Choosing N-representability conditions beyond P, Q and G: the valence electrons of BeB⁻ at 2.60 Å

BeB⁻, with its nuclei 2.60 Å apart along z. We keep 6 electrons in 8 delocalized ROHF/cc-pVTZ orbitals of the quintet, named by their main parts, and freeze the other 4. Filled in the mean field: 1 = σ(Be–B). Half filled: 2 = s(Be) + σ′(Be–B), 3 = s(Be) − σ′(Be–B), 4 = πx(Be–B), 5 = πy(Be–B). Empty: 6 = πx*(Be–B), 7 = πy*(Be–B), 8 = σ*(Be–B).

H = Σ h_pq E_pq + ½ Σ (pq|rs)(E_pq E_rs − δ_qr E_ps), where E_pq = a_p†a_q + b_p†b_q, and a and b annihilate up and down electrons. Our bounds are for this finite model, defined by these rounded integrals, with h_pq = h_qp, (pq|rs) = (qp|rs) = (rs|pq) and all others zero. Repulsion integrals under 15 were replaced by their mean field. All energies are in millihartree.
h11 = −1739, h22 = −1249, h33 = −1311, h44 = −1225, h55 = −1225, h66 = −1281, h77 = −1281, h88 = −1270, h12 = 4, h13 = 63, h18 = 127, h23 = 200, h28 = −76, h38 = −147, h46 = 193, h57 = 193
(11|11) = 425, (11|22) = 229, (11|33) = 309, (11|44) = 280, (11|55) = 280, (11|66) = 321, (11|77) = 321, (11|88) = 336, (22|22) = 298, (22|33) = 263, (22|44) = 235, (22|55) = 235, (22|66) = 266, (22|77) = 266, (22|88) = 291, (33|33) = 289, (33|44) = 243, (33|55) = 243, (33|66) = 276, (33|77) = 276, (33|88) = 306, (44|44) = 250, (44|55) = 231, (44|66) = 271, (44|77) = 251, (44|88) = 273, (55|55) = 250, (55|66) = 251, (55|77) = 271, (55|88) = 273, (66|66) = 314, (66|77) = 289, (66|88) = 310, (77|77) = 314, (77|88) = 310, (88|88) = 375
(12|12) = 29, (13|13) = 56, (14|14) = 40, (15|15) = 40, (16|16) = 44, (17|17) = 44, (18|18) = 44, (23|23) = 76, (24|24) = 26, (25|25) = 26, (26|26) = 34, (27|27) = 34, (28|28) = 38, (38|38) = 71, (46|46) = 88, (57|57) = 88, (68|68) = 20, (78|78) = 20
(11|12) = −27, (11|18) = −54, (11|23) = −93, (11|38) = 87, (11|46) = −102, (11|57) = −102, (22|12) = 20, (22|13) = −20, (22|23) = 28, (22|28) = 15, (22|38) = −34, (22|46) = 38, (22|57) = 38, (33|18) = −17, (33|23) = −27, (33|38) = 22, (33|46) = −24, (33|57) = −24, (44|13) = −18, (44|18) = −19, (44|23) = −25, (44|28) = 15, (44|38) = 15, (44|46) = −20, (44|57) = −19, (55|13) = −18, (55|18) = −19, (55|23) = −25, (55|28) = 15, (55|38) = 15, (55|46) = −19, (55|57) = −20, (66|18) = −25, (66|23) = −26, (66|38) = 22, (66|46) = −29, (66|57) = −26, (77|18) = −25, (77|23) = −26, (77|38) = 22, (77|46) = −26, (77|57) = −29, (88|12) = 20, (88|13) = −45, (88|18) = −31, (88|23) = −35, (88|28) = 27
(12|13) = −36, (12|23) = 19, (12|28) = 20, (12|38) = −27, (12|46) = 32, (12|57) = 32, (13|18) = 26, (13|28) = −21, (13|38) = 16, (13|46) = −18, (13|57) = −18, (14|16) = −38, (14|26) = 18, (14|68) = 18, (15|17) = −38, (15|27) = 18, (15|78) = 18, (18|38) = −29, (18|46) = 30, (18|57) = 30, (23|38) = −55, (23|46) = 57, (23|57) = 57, (24|26) = 23, (25|27) = 23, (28|38) = −20, (28|46) = 22, (28|57) = 22, (38|46) = −62, (38|57) = −62, (46|57) = 72

How cheaply can we bound the energy E of the lowest quintet to within 10? The variational 2-RDM (two-electron reduced density matrix) lower bound, or bootstrap, is a semidefinite program. Its unknowns are the one- and two-body moments (expectation values), and it minimizes ⟨H⟩ under conditions that the true state meets. The moments that it finds, the minimizer, need not be those of any state. They can be taken real, and averaged over spin rotations and the changes of orbitals' signs that leave H unchanged. For an open shell, averaging over rotations makes the program smaller but the bound weaker. We start with the sum rules ⟨N⟩ = 6, ⟨E_pq N⟩ = 6⟨E_pq⟩ and ⟨S²⟩ = 6, and with ⟨O†O⟩ ≥ 0 for every O that removes two electrons (the P condition), adds two (Q) or moves one (G). At each step we try further conditions, going on to larger ones, up to a limit, if none gains much. We shortlist them by their results, and from that list keep the cheapest that meets the target, or else the cheapest that gains at least three quarters as much as the best.

For orbital 1, say, α1 = a1†a1, β1 = b1†b1, α1′ = 1 − α1, n1 = E11, m1 = 2 − n1, q1 = n1 − 1, S1 is its spin, and z1 and s1 project on zero and single occupation. A configuration lists the number of electrons in each orbital. The upper bound comes from a truncated configuration-interaction (CI) trial state, here CISD (up to two electrons moved from 21111000), at −4769.43. Its main configurations, with their weights rounded down, are 21111000 87.1%, 21100110 2.6%, 12111000 2.1%, 12101100 0.90%, 12110010 0.90%, 21001101 0.88%. We build several such states with the help of full CI, which is affordable here, and pick one with a small error. Full CI also guides the search, by showing how much is left to gain. Numbers are computed in floating point unless they are called proved. Proved bounds are rounded outwards. Unproved energies and gains can be off by 1 in their last digit, as we round them so that they add up. Working uses the printed numbers, an expectation value given without working uses the unrounded moments, and a 0 may be a small number rounded.

Step 1. P, Q and G give −4813.41, which leaves a gap of 43.98. We show a few of the moments, rounded, in units of 10⁻³. We mostly pick ones that differ a lot from the trial state's, or that a test below depends on.
moment | meaning | trial state | minimizer
m1 | holes in σ(Be–B) | 98 | 283
q2 | excess electrons in orbital 2 | 34 | 129
s2 | orbital 2 singly occupied | 950 | 813
z1 | σ(Be–B) empty | 17 | 111
S1·S3 | spin correlation of σ(Be–B) and orbital 3 | 12 | 51
E64 | an electron from πx(Be–B) to πx*(Be–B) | −42 | −106
E75 | an electron from πy(Be–B) to πy*(Be–B) | −42 | −106
Against the trial state, the minimizer changes the terms of H that move no electrons by +71.8. Among the others, it saves most on moving an electron from πx(Be–B) to πx*(Be–B) (−14.3), then an electron from πy(Be–B) to πy*(Be–B) (−14.3), then two electrons from σ(Be–B) to πx(Be–B) and πx*(Be–B) (−6.7).

Erdahl's T1 condition is ⟨O†O + OO†⟩ ≥ 0 for any sum O of products of three annihilators. The three-body terms cancel. T2 is like T1, but for products of a creator followed by two annihilators. The negative eigenvalues of the whole T1 matrix, over spin orbitals, add up to −1032 in those units, with most weight on products of the orbitals 146 (5%), 157 (5%), 145 (4%) and 136 (4%). Those of T2 add up to −4700, led by 1†12 (3%), 1†13 (3%), 1†14 (2%) and 1†15 (2%).

To find the numbered tests, we scan thousands of simple inequalities at the minimizer, and pick a few that it breaks, favouring short ones with a large estimated gain. For contrast, we sometimes add one that it meets.

(1) Let T = S1 + S8, the spin of σ(Be–B) and σ*(Be–B), and R = S − T. They must couple to spin 2, so T·S = ½(S² + T² − R²) is 0 if T² = 0, and otherwise has these ranges: T² = ¾, −1 to 3/2; T² = 2, −2 to 3. So 2 T² − T·S ≥ 0.
⟨T²⟩ = ⟨¾ s1 + ¾ s8 + 2 S1·S8⟩ = ¾(62) + ¾(48) + 2(−10) = 62.5
⟨T·R⟩ = ⟨S1·S2 + S1·S3 + S1·S4 + S1·S5 + S1·S6 + S1·S7 + S2·S8 + S3·S8 + S4·S8 + S5·S8 + S6·S8 + S7·S8⟩ = 30 + 51 + 42 + 42 + 15 + 15 + 7 + (−7) + 5 + 5 + 3 + 3 = 211
With T·S = T² + T·R, ⟨2 T² − T·S⟩ = ⟨T² − T·R⟩ = 62.5 − 211 = −148.5, which is impossible. The trial state gives 5.

(2) The spin of orbital 3 can couple to σ(Be–B) only while that holds one electron, and S1·S3 is −¾ in a singlet and ¼ in a triplet. So S1·S3 ≤ ¼ s1.
⟨¼ s1 − S1·S3⟩ = ¼(62) − 51 = −35.5, which is impossible. The trial state gives 4.4.

(3) While σ(Be–B) holds one electron, the other orbitals have spin 3/2 or 5/2, to make 2 in all. Then S1·S = ½(S² + S1² − (S − S1)²) is 3/2 or −1. So S1·S ≤ (3/2) s1.
⟨S1·S⟩ = ⟨¾ s1 + S1·S2 + S1·S3 + S1·S4 + S1·S5 + S1·S6 + S1·S7 + S1·S8⟩ = ¾(62) + 30 + 51 + 42 + 42 + 15 + 15 + (−10) = 231.5
⟨(3/2) s1 − S1·S⟩ = (3/2)(62) − 231.5 = −138.5, which is impossible. The trial state gives 12.6.

Braces limit O to some orbitals. Three sets in braces give the orbitals for each of O's three factors. We can ask that a few orbitals have a positive reduced density matrix, with only the electron numbers and spins that the other orbitals can complete. Its higher moments are new unknowns, shared with any other condition on those orbitals.
A condition's cost is its number of Lagrange multipliers: one for an equation or inequality, and r(r + 1)/2 for each spin block with r rows, which makes 6304 for P, Q and G. Its least eigenvalue is that of its matrix at the current minimizer, in the moments' units, with a row for each distinct product of operators. Its gain is the rise in the bound when we add it and solve again. A density matrix has a row for each allowed state. Higher moments are chosen to make the least eigenvalue as large as possible, even where kept conditions share them.
To search for good orbitals for a type of condition, we estimate the gains of many choices, solve with up to three of the most promising, and list the best. Other candidates may just take the orbitals of a numbered test. In all we solve with 12 conditions, and list 8.
condition | cost | least eigenvalue | gain
(1) alone | 1 | – | 2.62
(3) for every choice of orbitals | 8 | – | 3.88
density matrix of {1,3} | 14 | −18 | 1.93
(1) for every choice of orbitals | 28 | – | 3.29
T1 on {1,5,7} | 37 | −20 | 0.58
density matrix of {1,4,6} | 77 | −6.2 | 5.20
T1 on {1,8}{4,5,6,7}{4,5,6,7} | 606 | −33 | 3.17
T2 on {1,2}†{1,2}{4,5,6,7} | 664 | −55 | 5.35
We keep the density matrix of {1,4,6}, and the gap falls to 38.78.

Step 2.
moment | meaning | trial state | minimizer
m1 | holes in σ(Be–B) | 98 | 260
q2 | excess electrons in orbital 2 | 34 | 104
s2 | orbital 2 singly occupied | 950 | 842
E75 | an electron from πy(Be–B) to πy*(Be–B) | −42 | −119
E75m5 | an electron from πy(Be–B) to πy*(Be–B), times holes in πy(Be–B) | −39 | −121

The negative eigenvalues of T1 add up to −817, led by 157 (5%), 126 (4%), 257 (4%) and 145 (4%). Those of T2 add up to −4038, led by 1†12 (2%), 1†13 (2%), 1†22 (2%) and 1†15 (2%).

(4) This tests the amplitude for moving an electron from πy(Be–B) to πy*(Be–B) with the T1 operators u = a1a5b5, v = a1a5b7 and w = b1a5a7, writing (u,v) for ⟨u†v + vu†⟩.
(u,u) = ⟨α1α5β5 + α1′α5′β5′⟩ = ⟨½ + ½ q5 − ½ s5 − ½ m1q5⟩ = 500 + ½(−70) − ½(928) − ½(−19) = 10.5
(v,v) = ⟨α1α5β7 + α1′α5′β7′⟩ = ⟨¼ m1 + ¼ n7 − ¼ m1q5 − ¼ m1n7 + ¼ q5n7 + ⅓ S1·S5 − ⅓ S1·S7 − ⅓ S5·S7⟩ = ¼(260) + ¼(143) − ¼(−19) − ¼(182) + ¼(−73) + ⅓(35) − ⅓(17) − ⅓(−9) ≈ 51
(w,w) = ⟨β1α5α7 + β1′α5′α7′⟩ = ⟨¼ m1 + ¼ n7 − ¼ m1q5 − ¼ m1n7 + ¼ q5n7 − ⅓ S1·S5 − ⅓ S1·S7 + ⅓ S5·S7⟩ = ¼(260) + ¼(143) − ¼(−19) − ¼(182) + ¼(−73) − ⅓(35) − ⅓(17) + ⅓(−9) ≈ 21.4
(u,v) = ⟨−b7†b5α1′ + b7†b5α5⟩ = ⟨½ E75 − ½ E75m5 − ⅓ E75m1 + ⅙ E71E15⟩ = ½(−119) − ½(−121) − ⅓(−84) + ⅙(7) ≈ 30
(u,w) = ⟨−a7†b1†b5a1⟩ = ⟨⅙ E75m1 − ⅓ E71E15⟩ = ⅙(−84) − ⅓(7) ≈ −16.3
(v,w) = ⟨−a1†b7†b1a7⟩ = ⟨⅔ S1·S7⟩ = ⅔(17) ≈ 11.3
For O = 3u − 2v + 2w, (O,O) = 9(10.5) + 4(51) + 4(21.4) − 12(30) + 12(−16.3) − 8(11.3) ≈ −262, which is impossible. The trial state gives 107.

(5) This tests the amplitude for moving two electrons from πx(Be–B) and πy(Be–B) to πx*(Be–B) and πy*(Be–B) with the T2 operators u = E52a6, v = E42a7 and w = E74a2.
(u,u) = ⟨½ − ½ q2 + ½ q5 − ½ q2q5 + ½ q2n6 − ½ q5n6 − 2 S2·S5⟩ = 500 − ½(104) + ½(−70) − ½(−40) + ½(−36) − ½(6) − 2(212) = −12, which is already impossible
(v,v) = ⟨½ − ½ q2 + ½ q4 − ½ q2q4 + ½ q2n7 − ½ q4n7 − 2 S2·S4⟩ = 500 − ½(104) + ½(−63) − ½(−44) + ½(−15) − ½(−8) − 2(211) = 13
(w,w) = ⟨½ + ½ q2 + ½ q4 + ½ q2q4 − ½ q2n7 − ½ q4n7 − 2 S4·S7⟩ = 500 + ½(104) + ½(−63) + ½(−44) − ½(−15) − ½(−8) − 2(16) = 478
(u,v) = ⟨−½ E54E76⟩ = −½(49) = −24.5
(u,w) = ⟨−½ E74E65⟩ = −½(165) = −82.5
(v,w) = ⟨−½ E74²⟩ = −½(3) = −1.5
For O = 6u + 3v + w, (O,O) = 36(−12) + 9(13) + 478 + 36(−24.5) + 12(−82.5) + 6(−1.5) = −1718, which is impossible. The trial state gives 854. Mixing in 1718/2572 ≈ 67% of the trial state would repair it, so alone it can close at most that much of the gap.

We solve with 18 conditions, and list 11.
condition | cost | least eigenvalue | gain
(5) alone | 1 | – | 0.35
(5) with any coefficients | 6 | −38 | 0.35
T1 on {1}{5}{5,7} | 7 | −17 | 0.50
density matrix of {1,2,3} | 77 | −9.1 | 3.93
T1 on {1,2,3,8} | 220 | −16 | 0.90
density matrices of {1,2,3}, {1,2,4}, {1,3,8} and {1,5,7} | 308 | −9.1 | 7.86
T1 on {1,2}{4,5,7}{4,5,6,7} | 543 | −20 | 1.52
T2 on {1,2}†{1,2}{3,5,7,8} | 664 | −36 | 2.54
T1 on {1,3,5,7,8} | 875 | −22 | 1.29
T1 on {1,2}{1,2,5,6,7}{2,4,5,6,7} | 1312 | −21 | 1.77
T2 on {1,2,3,8}†{3,8}{1,2,3,8} | 1386 | −37 | 3.08
We keep the density matrices of {1,2,3}, {1,2,4}, {1,3,8} and {1,5,7}, and the gap falls to 30.92.

Step 3.
moment | meaning | trial state | minimizer
m1 | holes in σ(Be–B) | 98 | 234
n7 | electrons in πy*(Be–B) | 64 | 128
s2 | orbital 2 singly occupied | 950 | 882
E64 | an electron from πx(Be–B) to πx*(Be–B) | −42 | −77
E75 | an electron from πy(Be–B) to πy*(Be–B) | −42 | −81

The negative eigenvalues of T1 add up to −351, led by 122 (7%), 118 (6%), 128 (6%) and 127 (6%). Those of T2 add up to −2567, led by 4†17 (1%), 1†12 (1%), 6†45 (1%) and 7†45 (1%).

We solve with 10 conditions, and list 6.
condition | cost | least eigenvalue | gain
density matrix of {1,2,3} | 77 | 0.02 | 0.00
T1 on {1,2,3,8} | 220 | −9.7 | 0.35
density matrices of {1,2,5}, {1,2,6}, {1,2,7} and {1,2,8} | 308 | −0.48 | 0.40
density matrix of {1,2,3,8} | 437 | −1.5 | 5.87
T1 on {1,2,3,6,8} | 875 | −14 | 0.73
T2 on {1,2,3,8}†{1,3}{1,2,3,8} | 1386 | −18 | 1.06
The last addition has cut the gain of the density matrix of {1,2,3} from 3.93 to 0.00. We keep the density matrix of {1,2,3,8}, and the gap falls to 25.05.

Step 4.
moment | meaning | trial state | minimizer
m1 | holes in σ(Be–B) | 98 | 212
n7 | electrons in πy*(Be–B) | 64 | 115
s2 | orbital 2 singly occupied | 950 | 893
E64 | an electron from πx(Be–B) to πx*(Be–B) | −42 | −76
E75 | an electron from πy(Be–B) to πy*(Be–B) | −42 | −77
Against the trial state, the minimizer changes the terms of H that move no electrons by +48.6. Among the others, it saves most on moving an electron from πx(Be–B) to πx*(Be–B) (−10.2), then an electron from πy(Be–B) to πy*(Be–B) (−10.2), then two electrons from πx(Be–B) and πy(Be–B) to πx*(Be–B) and πy*(Be–B) (−5.5).

The negative eigenvalues of T1 add up to −226, led by 122 (9%), 127 (7%), 126 (6%) and 226 (5%). Those of T2 add up to −2001, led by 4†17 (2%), 6†45 (2%), 7†45 (2%) and 5†27 (1%).

T2′ extends T2 by letting each of its two squares add its own single annihilators, on any of the same orbitals, to O.
We solve with 24 conditions, and list 12. From a long list like this one we also drop some at random, but never the best of all.
condition | cost | least eigenvalue | gain
T2 on {5,7}†{4,6}{1,2,8} | 378 | −13 | 0.37
density matrix of {1,2,4,6} | 437 | −1.6 | 2.05
density matrices of {1,2,4,6} and {4,5,6,7} | 874 | −1.6 | 3.63
T1 on {1,2,4,6,8} | 875 | −8.7 | 0.14
T1 on {1,2}{1,2,4,7}{1,4,5,6,8} | 1516 | −15 | 0.42
T1 on {1,2,4,5,6,7} | 2695 | −16 | 0.43
T2′ on {4,5,6,7} | 2928 | −16 | 0.88
T1 on {1,2,4,8}{1,2,4,7,8}{1,2,3,5,6,7} | 6925 | −21 | 1.09
T2 on {1,2,4,5,6,7}†{2,4,6}{1,2,5,6} | 8745 | −18 | 1.09
all of T1 | 15792 | −26 | 2.73
T2 on {1,2,4,5,6,7}†{1,4,5,6,7}{2,4,5,6,7} | 25005 | −25 | 2.72
T2 on {1,2,4,5,6,7,8}†{1,4,5,6,7}{1,2,4,5,6,7,8} | 59640 | −28 | 4.75
We keep the density matrices of {1,2,4,6} and {4,5,6,7}, and the gap falls to 21.42.

Step 5.
moment | meaning | trial state | minimizer
m1 | holes in σ(Be–B) | 98 | 195
n6 | electrons in πx*(Be–B) | 64 | 121
s2 | orbital 2 singly occupied | 950 | 897
E64 | an electron from πx(Be–B) to πx*(Be–B) | −42 | −77
E75 | an electron from πy(Be–B) to πy*(Be–B) | −42 | −72

The negative eigenvalues of T1 add up to −117, led by 124 (9%), 127 (8%), 118 (8%) and 155 (6%). Those of T2 add up to −1054, led by 5†27 (2%), 2†15 (2%), 5†17 (2%) and 1†15 (2%).

(6) X = q2 − q3 − q5 takes integer values, so X² ≥ X.
⟨X⟩ = ⟨q2 − q3 − q5⟩ = 71 − (−37) − (−72) = 180
⟨X²⟩ = ⟨3 − s2 − s3 − s5 − 2 q2q3 − 2 q2q5 + 2 q3q5⟩ = 3000 − 897 − 945 − 907 − 2(−11) − 2(7) + 2(−20) = 219
⟨½X(X − 1)⟩ = ½(219) − ½(180) = 19.5, so it holds. The trial state gives 43.

We solve with 5 conditions, and list 4.
condition | cost | least eigenvalue | gain
(6) for every choice of orbitals | 168 | – | 0.00
density matrix of {1,2,5,7} | 437 | −1.4 | 2.36
all of T1 | 15792 | −14 | 1.66
T2 on {1,2,3,5,6,7,8}†{1,2,3,5,7}{1,2,3,4,5,7,8} | 59640 | −25 | 3.06
We keep the density matrix of {1,2,5,7}, and the gap falls to 19.06.

Step 6.
moment | meaning | trial state | minimizer
m1 | holes in σ(Be–B) | 98 | 184
n6 | electrons in πx*(Be–B) | 64 | 117
n7 | electrons in πy*(Be–B) | 64 | 117
E64 | an electron from πx(Be–B) to πx*(Be–B) | −42 | −72
E75 | an electron from πy(Be–B) to πy*(Be–B) | −42 | −72

The negative eigenvalues of T1 add up to −58, led by 118 (15%), 124 (9%), 125 (9%) and 148 (9%). Those of T2 add up to −632, led by 6†18 (2%), 7†18 (2%), 1†14 (2%) and 1†15 (2%).

condition | cost | least eigenvalue | gain
density matrices of {1,3,4}, {1,3,5}, {1,3,6} and {1,3,7} | 308 | −0.21 | 0.11
all of T1 | 15792 | −8.5 | 0.92
T2 on {1,3,4,5,6,7,8}†{1,4,5,6,7}{1,3,4,5,6,7,8} | 59640 | −11 | 1.67
T2 on {1,2,3,5,6,7,8}†{1,2,3,5,7}{1,2,3,4,5,7,8} | 59640 | −13 | 1.60
We keep T2 on {1,3,4,5,6,7,8}†{1,4,5,6,7}{1,3,4,5,6,7,8}, and the gap falls to 17.39.

In one more step we solve with 3 conditions, but the one that we would keep narrows the gap by only 3%. We stop without it.

These six additions cost 61773, and fall short of the target. Leaving out each addition in turn would lose 0.00, 0.00, 4.66, 2.29, 2.07 and 1.67. For comparison, P, Q and G would leave 31.09 with all of T1 at a cost of 15792, or 16.32 with all of T2′ at a cost of 164856.

For the member of the multiplet with Sz = S, which S₊ annihilates, instead of the average over rotations, P, Q and G alone would cost 18200 and leave an energy gap of 10.66.

For the conditions that we kept, the Lagrange multipliers write H as a constant plus terms with nonnegative expectation values (a sum-of-squares certificate, too long to print). Rounding them and the trial state, checking in exact arithmetic and rounding the result outwards proves −4786.83 ≤ E ≤ −4769.43.
Evaluating the certificate in the trial state shows where the remaining gap is, rounded so as to add up: 0.93 in P, 1.35 in Q, 9.53 in G, 0.20 in the density matrices of {1,2,3}, {1,2,4}, {1,3,8} and {1,5,7}, 1.11 in the density matrix of {1,2,3,8}, 1.08 in the density matrices of {1,2,4,6} and {4,5,6,7}, 0.92 in the density matrix of {1,2,5,7} and 2.27 in T2 on {1,3,4,5,6,7,8}†{1,4,5,6,7}{1,3,4,5,6,7,8}. The other condition has under 0.01. Full CI gives −4775.52, so 6.09 of the gap is the trial state's own error.